A quantum dot of 21 unit cubes in two layers

Layer 1:
· · · · ·
· A B C ·
· D E F ·
G H I J K

Layer 2:
· · L · ·
· M N O ·
· P Q R ·
· S T U ·

Layers are stacked along z, with x to the right and y up the page. Bound the lowest eigenvalue λ of the continuum −∇² in the union of A to U, with ψ = 0 on its surface. Where is the coarse lower bound's slack?

Bounds are rounded outwards (lower ones down, upper ones up). Gaps come from the printed bounds.

Enlarging the dot lowers λ, so the enclosing 5×4×2 box gives λ ≥ π²(1/25 + 1/16 + 1/4) ≥ 3.479. The ball of the same volume 21, with a radius just under 1.7115, lies lower too (Faber–Krahn), so λ ≥ π²/1.7115² ≥ 3.369. Along a wall-to-wall chord of length ℓ, the kinetic energy is at least π²/ℓ² per unit probability. Summed over the axis-parallel chords through a point, 1/ℓ² is 1/25 + 1/9 + 1/4 = 361/900 in H, I and J; 1/16 + 1/9 + 1/4 = 61/144 in N, Q and T; 1/9 + 1/9 + 1/4 = 17/36 in A, B, C, D, E, F, M, O, P, R, S and U; 1/25 + 1 + 1 = 51/25 in G and K; 1/16 + 1 + 1 = 33/16 in L. So λ ≥ 361π²/900 ≥ 3.958.

A plane section, which costs at least its own lowest level (certified separately), can replace two of the chords. Each cube then pays for its section and for the chord normal to it.

normal | sections and their lower bounds | a cheapest cube | λ ≥
x | BEILNQT 3.49; ADHMPS, CFJORU 3.56; G, K 19.73 | I: 3.49 + π²/25 | 3.88
y | GHIJKSTU 3.43; ABCMNO, DEFPQR 3.56; L 19.73 | T: 3.43 + π²/16 | 4.04
z | LMNOPQRSTU 2.10; ABCDEFGHIJK 2.14 | M: 2.10 + π²/4 | 4.56

The inscribed 3×3×2 box ABCDEFHIJMNOPQRSTU gives λ ≤ 17π²/36 ≤ 4.661. A better trial state mixes the normalized ground states of three boxes, each extended by zero: u₁ on ABCDEFHIJMNOPQRSTU (3×3×2, level 4.661), u₂ on GHIJK (5×1×1, level 20.14) and u₃ on LNQT (1×4×1, level 20.36). Where they overlap, (∫uᵢuⱼ, ∫∇uᵢ·∇uⱼ) is (0.194, 0.771) for u₁u₂; (0.383, 1.61) for u₁u₃. These are rounded to the safe side, and ψ = 100u₁ + u₂ + u₃ has ∫ψ² ≥ 10117.4 and ∫|∇ψ|² ≤ 47126.7, so λ ≤ 4.658.

Hersch's method gives each shared face its own number p, and adds p∫ψ² over that face to the energy on one side and −p∫ψ² on the other, which changes nothing in total. Each cube then separates into intervals with these Robin coefficients at their ends (∞ at walls), and λ is at least the lowest cube's level. The table gives each interval's two coefficients and its ground state, with rounded constants and coordinates measured within the cube, and adds up the exact levels, each rounded down.

cube | x ends: ground state | y | z | level ≥
A | (∞, −0.64): sin(1.00x) | (−0.55, ∞): sin(1.11(1−y)) | (∞, −0.05): sin(1.54z) | 1.005 + 1.234 + 2.366 = 4.605
B | (0.64, 0.64): cos(1.07x − 0.54) | (−0.53, ∞): sin(1.13(1−y)) | (∞, −0.15): sin(1.47z) | 1.154 + 1.284 + 2.158 = 4.596
C | (−0.64, ∞): sin(1.00(1−x)) | (−0.55, ∞): sin(1.11(1−y)) | (∞, −0.05): sin(1.54z) | 1.005 + 1.234 + 2.366 = 4.605
D | (∞, −0.59): sin(1.06x) | (0.48, 0.55): cos(0.973y − 0.46) | (∞, 0.02): sin(1.58z) | 1.133 + 0.946 + 2.507 = 4.586
E | (0.59, 0.59): cos(1.04x − 0.52) | (0.62, 0.53): cos(1.02y − 0.54) | (∞, 0): sin(πz/2) | 1.072 + 1.046 + 2.467 = 4.585
F | (−0.59, ∞): sin(1.06(1−x)) | (0.48, 0.55): cos(0.973y − 0.46) | (∞, 0.02): sin(1.58z) | 1.133 + 0.946 + 2.507 = 4.586
G | (∞, −3.89): sinh(3.89x) | (∞, ∞): sin(πy) | (∞, ∞): sin(πz) | −15.107 + 9.869 + 9.869 = 4.631
H | (3.89, −0.6): sin(0.670x + 0.17) | (∞, −0.48): sin(1.19y) | (∞, 0.14): sin(1.66z) | 0.448 + 1.407 + 2.739 = 4.594
I | (0.6, 0.6): cos(1.04x − 0.52) | (∞, −0.62): sin(1.03y) | (∞, −0.01): sin(1.56z) | 1.089 + 1.057 + 2.447 = 4.593
J | (−0.6, 3.89): sin(0.670(1−x) + 0.17) | (∞, −0.48): sin(1.19y) | (∞, 0.14): sin(1.66z) | 0.448 + 1.407 + 2.739 = 4.594
K | (−3.89, ∞): sinh(3.89(1−x)) | (∞, ∞): sin(πy) | (∞, ∞): sin(πz) | −15.107 + 9.869 + 9.869 = 4.631
L | (∞, ∞): sin(πx) | (−3.89, ∞): sinh(3.89(1−y)) | (∞, ∞): sin(πz) | 9.869 − 15.107 + 9.869 = 4.631
M | (∞, −0.74): sin(0.861x) | (−0.53, ∞): sin(1.13(1−y)) | (0.05, ∞): sin(1.60(1−z)) | 0.740 + 1.284 + 2.566 = 4.590
N | (0.74, 0.74): cos(1.15x − 0.57) | (−0.57, 3.89): sin(0.717(1−y) + 0.18) | (0.15, ∞): sin(1.66(1−z)) | 1.314 + 0.513 + 2.758 = 4.585
O | (−0.74, ∞): sin(0.861(1−x)) | (−0.53, ∞): sin(1.13(1−y)) | (0.05, ∞): sin(1.60(1−z)) | 0.740 + 1.284 + 2.566 = 4.590
P | (∞, −0.58): sin(1.08x) | (0.57, 0.53): cos(1.00y − 0.52) | (−0.02, ∞): sin(1.56(1−z)) | 1.159 + 1.005 + 2.427 = 4.591
Q | (0.58, 0.58): cos(1.03x − 0.51) | (0.6, 0.57): cos(1.03y − 0.53) | (0, ∞): cos(πz/2) | 1.056 + 1.064 + 2.467 = 4.587
R | (−0.58, ∞): sin(1.08(1−x)) | (0.57, 0.53): cos(1.00y − 0.52) | (−0.02, ∞): sin(1.56(1−z)) | 1.159 + 1.005 + 2.427 = 4.591
S | (∞, −0.55): sin(1.11x) | (∞, −0.57): sin(1.09y) | (−0.14, ∞): sin(1.48(1−z)) | 1.234 + 1.184 + 2.179 = 4.597
T | (0.55, 0.55): cos(1.00x − 0.50) | (∞, −0.6): sin(1.05y) | (0.01, ∞): sin(1.58(1−z)) | 1.006 + 1.108 + 2.487 = 4.601
U | (−0.55, ∞): sin(1.11(1−x)) | (∞, −0.57): sin(1.09y) | (−0.14, ∞): sin(1.48(1−z)) | 1.234 + 1.184 + 2.179 = 4.597

Hence λ ≥ 4.585, set by E and N, which beats the planes' 4.56. Subdividing tightens this. Each row below uses the optimal p on its grid for the lower bound, and Rayleigh–Ritz with piecewise triquadratic functions for the upper one. Graded parts grow as 1:3:5 from both ends.

parts per side | numbers p | functions | lower | upper | gap/upper | time
1 | 36 | 81 | 4.591 | 4.656 | 1.4% | 20 ms
2 equal | 396 | 955 | 4.602 | 4.629 | 0.58% | 80 ms
4 equal | 3600 | 9111 | 4.612 | 4.625 | 0.28% | 1.4 s
4 graded | 3600 | 9111 | 4.6162 | 4.6243 | 0.18% | 1.3 s
6 graded | 12636 | 32531 | 4.6194 | 4.6235 | 0.089% | 18 s

With undivided cubes, the best p makes all 21 levels equal, and their Lagrange multipliers act as probabilities. On the best trial state the 21 inequalities have a total slack of 4.6235 − 4.591 ≈ 0.033. The shares, uncertified, are:

cube | multiplier | trial probability | slack
Q | 17.9% | 18.3% | 0.1%
E | 18.0% | 18.3% | 0.4%
N | 7.0% | 6.5% | 47.2%
B | 6.2% | 6.1% | 2.7%
D, F (each) | 5.9% | 5.9% | 0.9%
P, R (each) | 5.8% | 5.9% | 0.2%
I | 5.6% | 5.8% | 0.1%
T | 5.7% | 5.8% | 0.1%
H, J (each) | 2.1% | 2.0% | 16.7%
M, O (each) | 2.0% | 2.0% | 1.3%
A, C (each) | 1.9% | 1.9% | 0.1%
S, U (each) | 1.9% | 1.9% | 0.7%
L | 0.1% | <0.1% | 5.4%
G, K (each) | <0.1% | <0.1% | 2.1%
sum as rounded | 99.7% | 100.0% | 100.0%